A correlation in the Ising antiferromagnet on the PtS net

The infinite PtS net has sites A, B, C and D in each cell (x,y,z). The bonds are A–B, A–B(−1,0,0), A–D(0,0,−1), A–D(−1,0,−1), B–C, B–C(0,−1,0), C–D, C–D(0,1,0) and their translates, where a bare letter means cell 0. Each site has a spin + or −, and δᵢⱼ is 1 for equal spins and 0 otherwise. The Boltzmann weight has a factor (2/3)^δᵢⱼ for each bond. Up to a shift of the energy's zero, that is H = −ΣJσᵢσⱼ with βJ = −0.203. Bound ⟨δᵢⱼ⟩ on sites C and D(0,1,0), averaged over the lattice's symmetries, in any periodic Gibbs state.

Bounds are rounded outwards (lower ones down, upper ones up), and the gaps between them come from the printed numbers.

Averaging over lattice symmetries and reversing all spins keeps a state Gibbs. In a Gibbs state any finite set of free sites has Boltzmann probabilities given its boundary (the Dobrushin–Lanford–Ruelle equations), but the boundary's distribution is unknown. So any quantity's average lies between its least and greatest conditional mean, and terms that average to zero by symmetry may be added to it first. The tables give these conditional means, with one boundary state for each distinct row of means, and in each ⟨X⟩ is the wanted average.

Let site 0 = A be free, with the boundary 1 = B, 2 = B(−1,0,0), 3 = D(0,0,−1), 4 = D(−1,0,−1). Take X = (δ₀₁ + δ₀₂ + δ₀₃ + δ₀₄)/4.
boundary | odds +:− | X
++++ | 16:81 | 16/97
+++− | 4:9 | 21/52
++−− | 1:1 | 1/2
X is least at ++++, so ⟨X⟩ ≥ 16/97. X is greatest at ++−−, so ⟨X⟩ ≤ 1/2.

Let sites 0 = B(−1,0,0) and 1 = A be free, with the boundary 2 = A(−1,0,0), 3 = C(−1,0,0), 4 = C(−1,−1,0), 5 = B, 6 = D(0,0,−1), 7 = D(−1,0,−1). Take X = δ₀₁, Y = (δ₀₂ + δ₀₃ + δ₀₄ + δ₁₅ + δ₁₆ + δ₁₇ + δ₂₇)/7 and V = δ₂₇. By symmetry ⟨X⟩ = ⟨Y⟩ and ⟨X⟩ = ⟨V⟩.
boundary | odds ++:+−:−+:−− | X | Y | V | X + (7/8)(X − Y) − (1/8)(X − V) | X − (5/11)(X − Y) + (1/15)(X − V)
++++++ | 64:324:324:729 | 0.5503 | 0.3736 | 1 | 0.761 | 0.440
+++++− | 16:36:81:81 | 97/214 | 0.312 | 0 | 0.520 | 0.419
++++−+ | 16:36:81:81 | 97/214 | 0.4546 | 1 | 0.520 | 0.417
++++−− | 16:16:81:36 | 52/149 | 0.2848 | 0 | 0.362 | 0.343
+++−−+ | 16:16:81:36 | 52/149 | 0.4276 | 1 | 0.362 | 0.341
+++−−− | 144:64:729:144 | 0.2664 | 0.1649 | 0 | 0.322 | 0.238
++−++− | 4:9:9:9 | 13/31 | 88/217 | 0 | 0.379 | 0.44103
++−+−+ | 4:9:9:9 | 13/31 | 17/31 | 1 | 0.379 | 0.439
++−+−− | 4:4:9:4 | 8/21 | 58/147 | 0 | 9/28 | 0.413
++−−−+ | 4:4:9:4 | 8/21 | 79/147 | 1 | 9/28 | 0.411
X + (7/8)(X − Y) − (1/8)(X − V) is least at ++−+−− and ++−−−+, so ⟨X⟩ ≥ 9/28. X − (5/11)(X − Y) + (1/15)(X − V) is greatest at ++−++−, so ⟨X⟩ ≤ 0.4411.

Let sites 0 = A, 1 = B and 2 = A(1,0,0) be free, with the boundary 3 = B(−1,0,0), 4 = D(0,0,−1), 5 = D(−1,0,−1), 6 = C, 7 = C(0,−1,0), 8 = B(1,0,0), 9 = D(1,0,−1). Take X = (δ₀₁ + δ₁₂)/2, Y = (δ₀₃ + δ₀₄ + δ₀₅ + δ₁₆ + δ₁₇ + δ₂₄ + δ₂₈ + δ₂₉)/8 and V = (δ₁₆ + δ₁₇)/2. By symmetry ⟨X⟩ = ⟨Y⟩ and ⟨X⟩ = ⟨V⟩.
boundary | X | Y | V | X + (5/8)(X − Y) + (1/11)(X − V) | X − (1/4)(X − Y) − (1/11)(X − V)
+++++++ | 0.4775 | 0.2890 | 0.4074 | 0.602 | 0.424
++++++− | 239/518 | 0.367 | 97/259 | 0.528 | 0.430
+++++−− | 0.443 | 0.353 | 0.338 | 0.509 | 0.411
++++−++ | 0.372 | 0.291 | 1/2 | 0.411 | 0.363
++++−+− | 0.3896 | 0.3834 | 1/2 | 0.383 | 0.398
++++−−− | 149/363 | 0.388 | 1/2 | 0.416 | 0.413
+++−−++ | 0.28267 | 0.20342 | 0.22323 | 0.3376 | 0.257
+++−−+− | 14/43 | 0.30657 | 32/129 | 0.345 | 0.314
+++−−−− | 0.379 | 0.327 | 0.279 | 0.421 | 0.357
++−+++− | 214/493 | 219/493 | 169/493 | 0.436 | 0.428
++−++−− | 21/52 | 89/208 | 4/13 | 0.398 | 0.401
++−+−+− | 124/313 | 0.474 | 1/2 | 0.338 | 0.425
++−+−−− | 21/52 | 99/208 | 1/2 | 0.350 | 3941/9152
++−−−+− | 84/233 | 381/932 | 64/233 | 0.338 | 0.365
X + (5/8)(X − Y) + (1/11)(X − V) is least at +++−−++, so ⟨X⟩ ≥ 0.3376. X − (1/4)(X − Y) − (1/11)(X − V) is greatest at ++−+−−−, so ⟨X⟩ ≤ 3941/9152.

Using every such identity gives a linear program for the boundary states' probabilities. Each row below adds one set of free sites, which replaces any that it contains. Gaps are relative to |⟨δᵢⱼ⟩ − 1/2|, the distance from random states, which is 0.114 at the last row's midpoint.
region added | unknowns | ⟨δᵢⱼ⟩ ≥ | ⟨δᵢⱼ⟩ ≤ | gap | time
each single site | 9 | 0.164 | 0.500 | 295% | 0.02 s
B(−1,0,0), A | 24 | 0.321 | 0.441 | 105% | 0.02 s
A, B, A(1,0,0) | 30 | 0.337 | 0.431 | 82% | 0.02 s
D(−1,0,−1), B(−1,0,0), A | 54 | 0.337 | 0.426 | 78% | 0.04 s
D(0,0,−1), A, B, A(1,0,0) | 34 | 0.337 | 0.426 | 78% | 0.02 s
D(0,0,−1), B(−1,0,0), A, B, A(1,0,0) | 288 | 0.367 | 0.408 | 36% | 0.4 s
D(−1,0,−1), D(0,0,−1), B(−1,0,0), A, B, A(1,0,0) | 288 | 0.367 | 0.406 | 34% | 0.7 s
D(0,0,−1), D(1,0,−1), A, B, A(1,0,0), B(1,0,0), A(2,0,0) | 320 | 0.368 | 0.405 | 32% | 1 s

In row 6, the range is [0.316, 0.475] from one region and its own symmetries alone, the same with identities between single sites and [0.367, 0.408] with those between pairs. The largest shifts, in total variation, that each neighbour alone can cause in a site's distribution sum to as much as 4×5/26 ≈ 0.769, so Dobrushin's criterion proves the Gibbs state unique. With the weight (2/3)^(δᵢⱼ) changed to w^(δᵢⱼ), row 6 gives [0.035, 0.323] at w = 1/3, [0.193, 0.362] at w = 1/2, [0.439, 0.446] at w = 4/5 and [0.465, 0.467] at w = 7/8.